Bounding an observable with 2-RDM conditions: 6 electrons in 6 orbitals of protonated hydrogen cyanide with its C–N–H4 angle at 75°

Protonated hydrogen cyanide (CH₂N⁺, SMILES C#[NH+]), with its C–N–H4 angle set to 75°. It lies in the xy plane. Bond lengths in Å: C–N 1.13; C–H3 1.07; N–H4 1.02. We keep 6 electrons in 6 localized RHF/cc-pVDZ orbitals, and freeze the other 8. Filled in the mean field: 1 = σ(C–H3), 2 = σ(C–N–H4), 3 = πz(C–N). Empty: 4 = π*(C–N), 5 = πz*(C–N), 6 = σ*(C–H3).

H = Σ h_pq E_pq + ½ Σ (pq|rs)(E_pq E_rs − δ_qr E_ps), where E_pq = a_p†a_q + b_p†b_q, and a and b annihilate up and down electrons. Our bounds are for this finite model, defined by these rounded integrals, with h_pq = h_qp, (pq|rs) = (qp|rs) = (rs|pq) and all others zero. Repulsion integrals under 3 were replaced by their mean field. All energies are in millihartree.
h11 = −3316, h22 = −3583, h33 = −3188, h44 = −2882, h55 = −2799, h66 = −2212, h12 = 14, h14 = −45, h16 = −325, h24 = −72, h26 = −4, h35 = −57, h46 = −26
(11|11) = 723, (11|22) = 349, (11|33) = 392, (11|44) = 489, (11|55) = 443, (11|66) = 657, (22|22) = 689, (22|33) = 509, (22|44) = 490, (22|55) = 486, (22|66) = 316, (33|33) = 556, (33|44) = 482, (33|55) = 540, (33|66) = 354, (44|44) = 557, (44|55) = 501, (44|66) = 438, (55|55) = 558, (55|66) = 397, (66|66) = 682
(12|12) = 10, (13|13) = 18, (14|14) = 51, (15|15) = 41, (16|16) = 150, (23|23) = 29, (24|24) = 93, (25|25) = 14, (26|26) = 5, (34|34) = 15, (35|35) = 155, (36|36) = 10, (45|45) = 21, (46|46) = 26, (56|56) = 20
(11|12) = 13, (11|16) = 37, (11|24) = 92, (11|26) = 4, (11|35) = 119, (11|46) = −5, (22|12) = −15, (22|14) = 29, (22|16) = 70, (22|24) = −67, (22|35) = −63, (22|46) = 13, (33|12) = −10, (33|16) = 83, (33|24) = −14, (33|26) = −3, (33|35) = −40, (44|16) = 107, (44|24) = 42, (44|35) = 33, (44|46) = −3, (55|12) = −6, (55|16) = 94, (55|35) = −20, (66|12) = 10, (66|16) = −32, (66|24) = 82, (66|35) = 105, (66|46) = −5
(12|14) = 17, (12|24) = 14, (12|26) = 6, (12|35) = 13, (12|46) = 12, (13|15) = 25, (13|25) = 4, (13|36) = 12, (13|56) = 17, (14|26) = 13, (14|46) = 32, (15|23) = 9, (15|36) = 17, (15|56) = 25, (16|24) = 28, (16|35) = 35, (23|25) = −8, (23|45) = 14, (23|56) = 4, (24|26) = 4, (24|35) = 89, (25|34) = 10, (25|56) = 3, (26|35) = 3, (26|46) = 10, (34|45) = 6, (35|46) = −3, (36|56) = 14

We want two-sided bounds on A = d6, the probability that σ*(C–H3) is doubly occupied, in the lowest singlet. Which conditions matter for it? The variational 2-RDM (two-electron reduced density matrix) lower bound, or bootstrap, is a semidefinite program. Its unknowns are the one- and two-body moments (expectation values), and it minimizes ⟨H⟩ under conditions that the true state meets. The moments that it finds, the minimizer, need not be those of any state. They can be taken real, and averaged over spin rotations and the changes of orbitals' signs that leave H unchanged. We start with the sum rules ⟨N⟩ = 6, ⟨E_pq N⟩ = 6⟨E_pq⟩ and ⟨S²⟩ = 0, and with ⟨O†O⟩ ≥ 0 for every O that removes two electrons (the P condition), adds two (Q) or moves one (G). To bound A, we minimize ⟨A⟩ or ⟨−A⟩ instead, with the ceiling ⟨H⟩ ≤ −13382.05, which is just above the energy of multireference CISD (up to two electrons moved from 222000 or 220020). We build several such CI states with the help of the exact eigenvector, and pick one with a small error. At each step we try further conditions, going on to larger ones, up to a limit, if none gains much. We shortlist them by their results, and from that list keep the cheapest that narrows the range at least three quarters as much as the best. Tables also give the gain in the energy bound.

For orbital 1, say, α1 = a1†a1, β1 = b1†b1, α1′ = 1 − α1, n1 = E11, m1 = 2 − n1, S1 is its spin, and z1, s1 and d1 project on zero, single and double occupation. A configuration lists the number of electrons in each orbital. We compare with a trial state, here the lowest singlet eigenvector, at −13382.665. Its main configurations, with their weights rounded down, are 222000 95.5%, 220020 2.2%, 211110 0.95%, 022002 0.57%, 202200 0.22%, 121011 0.14%. Numbers are computed in floating point unless they are called proved. Proved bounds are rounded outwards. Unproved energies and gains can be off by 1 in their last digit, as we round them so that they add up. Working uses the printed numbers, an expectation value given without working uses the unrounded moments, and a 0 may be a small number rounded.

The trial state has ⟨A⟩ = 0.00599. Adding λA to H, made Hermitian, would change its energy by λ⟨A⟩ − ½χλ² to second order, with χ = 0.00619 per hartree. So actual states with a small extra energy g can shift ⟨A⟩ by about √(2χg). P, Q and G bound the energy by −13387.268, which is g = 5.218 below the ceiling, and that suggests a range of ±0.00804. Diagonalizing H + λA for all λ shows that actual singlet states within that g shift it by −0.00535 and +0.01071 at most.

Step 1. The range is 0.00107 to 0.01975, a width of 0.01868. We always look at the end that is further from the trial state's value. Here that is the upper end, the minimizer of ⟨−A⟩. We show a few of the moments, rounded, in units of 10⁻⁴. We mostly pick ones that differ a lot from the trial state's, or that A or a test below depends on.
moment | meaning | trial state | minimizer
d6 | σ*(C–H3) doubly occupied | 60 | 197
m1 | holes in σ(C–H3) | 171 | 410
n6 | electrons in σ*(C–H3) | 142 | 401
z1 | σ(C–H3) empty | 74 | 202
m1n4 | holes in σ(C–H3) times electrons in π*(C–N) | 51 | 143
m1n6 | holes in σ(C–H3) times electrons in σ*(C–H3) | 261 | 798
E61² | a pair from σ(C–H3) to σ*(C–H3) | −1539 | −2638
Against the trial state, the minimizer changes the terms of H that move no electrons by +29.16. Among the others, it saves most on moving a pair from σ(C–H3) to σ*(C–H3) (−16.48).
With K = n4 + n5 + n6 electrons excited, ⟨K(K − 1)⟩/⟨K⟩ would be 1 for double excitations alone. It is 1.04 in the trial state and 1.51 in the minimizer, whose excitations come in larger bunches.

To find the numbered tests, we scan thousands of simple inequalities at the minimizer, and pick a few that it breaks, favouring short ones with a large estimated gain.

(1) An odd number of electrons in σ(C–H3), π*(C–N) and σ*(C–H3) leaves a net spin. With Y = m1 − n4 − n6 + 1 and T = S1 − S4 − S6, Y + 2Tz is odd, so its square is at least 1, and averaging over rotations gives 3Y² + 4T² ≥ 3.
⟨Y²⟩ = ⟨1 + 3 m1 − n4 − n6 + 2 z1 + 2 d4 + 2 d6 − 2 m1n4 − 2 m1n6 + 2 n4n6⟩ = 10000 + 3(410) − 218 − 401 + 2(202) + 2(51) + 2(197) − 2(143) − 2(798) + 2(86) = 9801
⟨T²⟩ = ⟨¾ s1 + ¾ s4 + ¾ s6 − 2 S1·S4 − 2 S1·S6 + 2 S4·S6⟩ = ¾(6) + ¾(116) + ¾(6) − 2(9) − 2(−3) + 2(−7) = 70
⟨3Y² + 4T² − 3⟩ = 3(9801) + 4(70) − 30000 = −317, which is impossible. The trial state gives 213.

(2) W = S1·S2 − S1·S5 vanishes unless σ(C–H3) has an unpaired electron. If only orbital 2 has one too, W ≥ −¾, and if only 5 has, W ≥ −¼. If both have, W is 0 in the quartet and ±½√3 in the doublets. So, rounding down, W ≥ −⅞ s1.
⟨⅞ s1 + S1·S2 − S1·S5⟩ = ⅞(6) + (−11) − 9 = −14.75, which is impossible. The trial state gives 13.7.

Erdahl's T1 condition is ⟨O†O + OO†⟩ ≥ 0 for any sum O of products of three annihilators. The three-body terms cancel.
(3) This tests the amplitude for moving two electrons from σ(C–H3) and π*(C–N) to σ(C–N–H4) and σ*(C–H3) with the T1 operators u = a1b4a6, v = b1a4a6 and w = a2a6b6, writing (u,v) for ⟨u†v + vu†⟩.
(u,u) = ⟨α1β4α6 + α1′β4′α6′⟩ = ⟨½ m1 − ¼ m1n4 − ¼ m1n6 + ¼ n4n6 − ⅓ S1·S4 + ⅓ S1·S6 − ⅓ S4·S6⟩ = ½(410) − ¼(143) − ¼(798) + ¼(86) − ⅓(9) + ⅓(−3) − ⅓(−7) ≈ −10.4, which is already impossible
(v,v) = ⟨β1α4α6 + β1′α4′α6′⟩ = ⟨½ m1 − ¼ m1n4 − ¼ m1n6 + ¼ n4n6 − ⅓ S1·S4 − ⅓ S1·S6 + ⅓ S4·S6⟩ = ½(410) − ¼(143) − ¼(798) + ¼(86) − ⅓(9) − ⅓(−3) + ⅓(−7) ≈ −13.1, which is already impossible
(w,w) = ⟨α2α6β6 + α2′α6′β6′⟩ = ⟨½ m2 + d6 − ½ m2n6⟩ = ½(195) + 197 − ½(93) = 248
(u,v) = ⟨−a1†b4†b1a4⟩ = ⟨⅔ S1·S4⟩ = ⅔(9) = 6
(u,w) = ⟨−a2†b6†b4a1⟩ = ⟨−⅓ E21E64 − ⅙ E61E24⟩ = −⅓(−203) − ⅙(156) ≈ 42
(v,w) = ⟨a2†b6†b1a4⟩ = ⟨⅙ E21E64 + ⅓ E61E24⟩ = ⅙(−203) + ⅓(156) ≈ 18.2
For O = 5u + 2v − w, (O,O) = 25(−10.4) + 4(−13.1) + 248 + 20(6) − 10(42) − 4(18.2) ≈ −437, which is impossible. The trial state gives 226.

T2 is like T1, but for products of a creator followed by two annihilators. T2′ extends T2 by letting each of its two squares add its own single annihilators, on any of the same orbitals, to O. Three sets in braces give the orbitals for each of O's three factors. Doublet or quartet limits O to that spin. We can ask that a few orbitals have a positive reduced density matrix, with only the electron numbers and spins that the other orbitals can complete. Its higher moments are new unknowns, shared with any other condition on those orbitals. The Brillouin conditions are ⟨[H, E_pq]⟩ = 0, which holds in any eigenstate.
A condition's cost is its number of Lagrange multipliers: one for an equation or inequality, and r(r + 1)/2 for each spin block with r rows, which makes 2034 for P, Q and G.
To search for good orbitals for a type of condition, we estimate the gains of many choices for the end that we look at, solve with up to three of the most promising, and list the best for that end. Other candidates may just take the orbitals of a numbered test. In all we solve with 12 conditions, and list 9.
condition | cost | energy gain | least ⟨A⟩ | greatest ⟨A⟩ | width
(3) alone | 1 | 0.256 | 0.00109 | 0.01918 | 0.01809
Brillouin conditions | 15 | 0.000 | 0.00107 | 0.01974 | 0.01867
T1 on {6}{1,2}{4,6} | 24 | 0.462 | 0.00126 | 0.01909 | 0.01783
(1) for every choice of orbitals | 60 | 0.233 | 0.00114 | 0.01933 | 0.01819
density matrix of {1,2,5} | 105 | 0.139 | 0.00113 | 0.01954 | 0.01841
(2) for every choice of orbitals | 120 | 0.202 | 0.00114 | 0.01936 | 0.01822
doublet T2 on {1,6}†{1,6}{3,5} | 136 | 1.064 | 0.00119 | 0.01648 | 0.01529
T2′ on {1,6}†{6}{3,5} | 146 | 0.333 | 0.00107 | 0.01739 | 0.01632
T2 on {1,6}†{1,6}{3,5} | 172 | 1.129 | 0.00124 | 0.01634 | 0.01510
The Brillouin conditions close 0% of the energy gap, and under 1% of the range. We keep doublet T2 on {1,6}†{1,6}{3,5}.

Step 2. We look at the upper end, the minimizer of ⟨−A⟩.
moment | meaning | trial state | minimizer
d6 | σ*(C–H3) doubly occupied | 60 | 165
n6 | electrons in σ*(C–H3) | 142 | 348
z1 | σ(C–H3) empty | 74 | 173
m1n6 | holes in σ(C–H3) times electrons in σ*(C–H3) | 261 | 686
E61² | a pair from σ(C–H3) to σ*(C–H3) | −1539 | −2435
⟨K(K − 1)⟩/⟨K⟩ is 1.53, against 1.04 in the trial state.

(4) An odd number of electrons in σ(C–H3), π*(C–N) and σ*(C–H3) leaves a net spin. With Y = m1 − n4 − n6 + 1 and T = S1 − S4 + S6, Y + 2Tz is odd, so 3Y² + 4T² ≥ 3.
⟨Y²⟩ = ⟨1 + 3 m1 − n4 − n6 + 2 z1 + 2 d4 + 2 d6 − 2 m1n4 − 2 m1n6 + 2 n4n6⟩ = 10000 + 3(369) − 215 − 348 + 2(173) + 2(53) + 2(165) − 2(193) − 2(686) + 2(121) = 9810
⟨T²⟩ = ⟨¾ s1 + ¾ s4 + ¾ s6 − 2 S1·S4 + 2 S1·S6 − 2 S4·S6⟩ = ¾(23) + ¾(109) + ¾(18) − 2(26) + 2(−2) − 2(−9) = 74.5
⟨3Y² + 4T² − 3⟩ = 3(9810) + 4(74.5) − 30000 = −272, which is impossible. The trial state gives 238.

(5) The spin of π*(C–N) can couple to σ(C–H3) only while that holds one electron, and S1·S4 is −¾ in a singlet and ¼ in a triplet. So S1·S4 ≤ ¼ s1.
⟨¼ s1 − S1·S4⟩ = ¼(23) − 26 = −20.25, which is impossible. The trial state gives 4.4.

Braces limit O to some orbitals. The stability condition is ⟨[O†, [H, O]]⟩ ≥ 0 for every combination O of the E_pq, which keeps N and S and so can't lower the energy.
We solve with 17 conditions, and list 10.
condition | cost | energy gain | least ⟨A⟩ | greatest ⟨A⟩ | width
density matrix of {1,4} | 15 | 0.192 | 0.00124 | 0.01612 | 0.01488
Brillouin conditions | 15 | 0.001 | 0.00119 | 0.01648 | 0.01529
(5) for every choice of orbitals | 30 | 0.186 | 0.00124 | 0.01613 | 0.01489
T1 on {1,4,6} | 37 | 0.370 | 0.00132 | 0.01551 | 0.01419
T2 on {1,4} | 39 | 0.145 | 0.00122 | 0.01620 | 0.01498
(4) for every choice of orbitals | 60 | 0.164 | 0.00128 | 0.01617 | 0.01489
T2 on {1,4,6}†{4}{1,2} | 99 | 0.152 | 0.00122 | 0.01604 | 0.01482
density matrix of {1,4,6} | 105 | 0.569 | 0.00139 | 0.01529 | 0.01390
doublet T1 on {1,6}{1,2,4}{2,4,6} | 171 | 1.011 | 0.00152 | 0.01411 | 0.01259
stability condition | 666 | 0.000 | 0.00119 | 0.01648 | 0.01529
We keep doublet T1 on {1,6}{1,2,4}{2,4,6}.

Step 3. We look at the upper end, the minimizer of ⟨−A⟩.
moment | meaning | trial state | minimizer
d6 | σ*(C–H3) doubly occupied | 60 | 141
m1 | holes in σ(C–H3) | 171 | 349
n6 | electrons in σ*(C–H3) | 142 | 309
m1n6 | holes in σ(C–H3) times electrons in σ*(C–H3) | 261 | 608
E61² | a pair from σ(C–H3) to σ*(C–H3) | −1539 | −2334
⟨K(K − 1)⟩/⟨K⟩ is 1.33, against 1.04 in the trial state.

(6) This tests the amplitude for moving a pair from σ(C–H3) to πz(C–N) with the T1 operators u = a1b1a6, v = b1a3a5 and w = a3b3a6.
(u,u) = ⟨α1β1α6 + α1′β1′α6′⟩ = ⟨½ n6 + z1 − ½ m1n6⟩ = ½(309) + 161 − ½(608) = 11.5
(v,v) = ⟨β1α3α5 + β1′α3′α5′⟩ = ⟨½ n5 + ¼ m1m3 − ¼ m1n5 − ¼ m3n5 − ⅓ S1·S3 − ⅓ S1·S5 + ⅓ S3·S5⟩ = ½(612) + ¼(152) − ¼(173) − ¼(1071) − ⅓(−16) − ⅓(2) + ⅓(−69) ≈ 14.7
(w,w) = ⟨α3β3α6 + α3′β3′α6′⟩ = ⟨½ n6 + z3 − ½ m3n6⟩ = ½(309) + 242 − ½(103) = 345
(u,v) = ⟨−a1†a6†a5a3⟩ = ⟨−⅙ E13E65 + ⅙ E63E15⟩ = −⅙(−6) + ⅙(−15) = −1.5
(u,w) = ⟨a3†b3†b1a1⟩ = ⟨½ E31²⟩ = ½(144) = 72
(v,w) = ⟨−a6†b3†b1a5⟩ = ⟨−⅓ E31E65 − ⅙ E61E35⟩ = −⅓(−260) − ⅙(152) ≈ 61
For O = 4u + 3v − w, (O,O) = 16(11.5) + 9(14.7) + 345 + 24(−1.5) − 8(72) − 6(61) ≈ −317, which is impossible. The trial state gives 151.

We solve with 27 conditions, and list 10. From a long list like this one we also drop some at random, but never the best of all for that end.
condition | cost | energy gain | least ⟨A⟩ | greatest ⟨A⟩ | width
(6) alone | 1 | 0.102 | 0.00152 | 0.01392 | 0.01240
(6) with any coefficients | 6 | 0.127 | 0.00152 | 0.01391 | 0.01239
Brillouin conditions | 15 | 0.001 | 0.00152 | 0.01410 | 0.01258
T1 on {1,3,6} | 37 | 0.000 | 0.00152 | 0.01410 | 0.01258
density matrix of {1,3,6} | 105 | 0.178 | 0.00154 | 0.01381 | 0.01227
density matrix of {1,4,5,6} | 860 | 0.959 | 0.00201 | 0.01259 | 0.01058
T1 on {1,3,4,5,6} | 875 | 0.707 | 0.00181 | 0.01286 | 0.01105
all of T1 | 2695 | 1.376 | 0.00226 | 0.01174 | 0.00948
T2′ on {1,4,5,6} | 2928 | 0.650 | 0.00181 | 0.01309 | 0.01128
T2′ on {1,3,4,5,6}†{1,3,5}{1,5,6} | 3705 | 0.535 | 0.00168 | 0.01327 | 0.01159
We keep all of T1.

Step 4. We look at the upper end, the minimizer of ⟨−A⟩. The unit is now 10⁻⁵.
moment | meaning | trial state | minimizer
d6 | σ*(C–H3) doubly occupied | 599 | 1174
m1 | holes in σ(C–H3) | 1708 | 2832
n6 | electrons in σ*(C–H3) | 1421 | 2567
z1 | σ(C–H3) empty | 744 | 1312
E61² | a pair from σ(C–H3) to σ*(C–H3) | −15388 | −21261

(7) This tests the amplitude for moving two electrons from σ(C–H3) and πz*(C–N) to πz(C–N) and σ*(C–H3) with the T2 operators u = b1†a1a6, v = b2†a1a4 and w = b3†a1a5.
(u,u) = ⟨α1β1′α6 + α1′β1α6′⟩ = ⟨½ m1 − z1 + ⅔ S1·S6⟩ = 88
(v,v) = ⟨α1β2′α4 + α1′β2α4′⟩ = ⟨½ m1 − ¼ m1m2 − ¼ m1n4 + ¼ m2n4 + ⅓ S1·S2 + ⅓ S1·S4 + ⅓ S2·S4⟩ = 1496
(w,w) = ⟨α1β3′α5 + α1′β3α5′⟩ = ⟨½ m1 − ¼ m1m3 − ¼ m1n5 + ¼ m3n5 + ⅓ S1·S3 + ⅓ S1·S5 + ⅓ S3·S5⟩ = 3549
(u,v) = ⟨−a6†b2†b1a4⟩ = ⟨−⅓ E21E64 − ⅙ E61E24⟩ = 220
(u,w) = ⟨−a6†b3†b1a5⟩ = ⟨−⅓ E31E65 − ⅙ E61E35⟩ = 543
(v,w) = ⟨−a5†b2†b3a4⟩ = ⟨−⅓ E23E54 − ⅙ E53E24⟩ = 238
For O = 7u − v − w, (O,O) = 49(88) + 1496 + 3549 − 14(220) − 14(543) + 2(238) = −849, which is impossible. The trial state gives 729.

We solve with 24 conditions, and list 10.
condition | cost | energy gain | least ⟨A⟩ | greatest ⟨A⟩ | width
(7) with any coefficients | 6 | 0.036 | 0.00226 | 0.01163 | 0.00937
Brillouin conditions | 15 | 0.000 | 0.00226 | 0.01174 | 0.00948
T2 on {1,2,3}†{1}{4,5,6} | 216 | 0.036 | 0.00226 | 0.01163 | 0.00937
T2 on {2,4}†{1,2,4,6}{1,2,4,6} | 606 | 0.024 | 0.00228 | 0.01171 | 0.00943
density matrix of {1,2,4,6} | 860 | 0.231 | 0.00245 | 0.01124 | 0.00879
quartet T2 on {1,2,3,5,6} | 1275 | 0.050 | 0.00231 | 0.01163 | 0.00932
T2′ on {1,2,4}†{1,2,6}{1,2,4,6} | 1602 | 0.048 | 0.00232 | 0.01168 | 0.00936
density matrices of {1,2,4,6} and {2,3,4,5} | 1720 | 0.399 | 0.00260 | 0.01088 | 0.00828
T2′ on {1,2,3,4,5} | 10455 | 0.294 | 0.00255 | 0.01123 | 0.00868
T2 on {1,2,3,4,5,6}†{1,3,4,5,6}{1,3,4,5,6} | 13155 | 0.323 | 0.00250 | 0.01102 | 0.00852
We keep the density matrices of {1,2,4,6} and {2,3,4,5}.

In one more step we solve with 17 conditions, but the one that we would keep narrows the range by only 1%. We stop without it.

For comparison, we add whole conditions to P, Q and G in place of ours.
condition | cost | energy gap | width | width with the Brillouin conditions too
all of T1 | 2695 | 1.167 | 0.00959 | 0.00958
all of T2′ | 30201 | 0.087 | 0.00591 | 0.00591

For the conditions that we kept, the Lagrange multipliers write A and −A as constants plus terms with nonnegative expectation values (sum-of-squares certificates, too long to print). Rounding them and the trial state, checking in exact arithmetic and rounding the result outwards proves 0.00260 ≤ ⟨A⟩ ≤ 0.01089.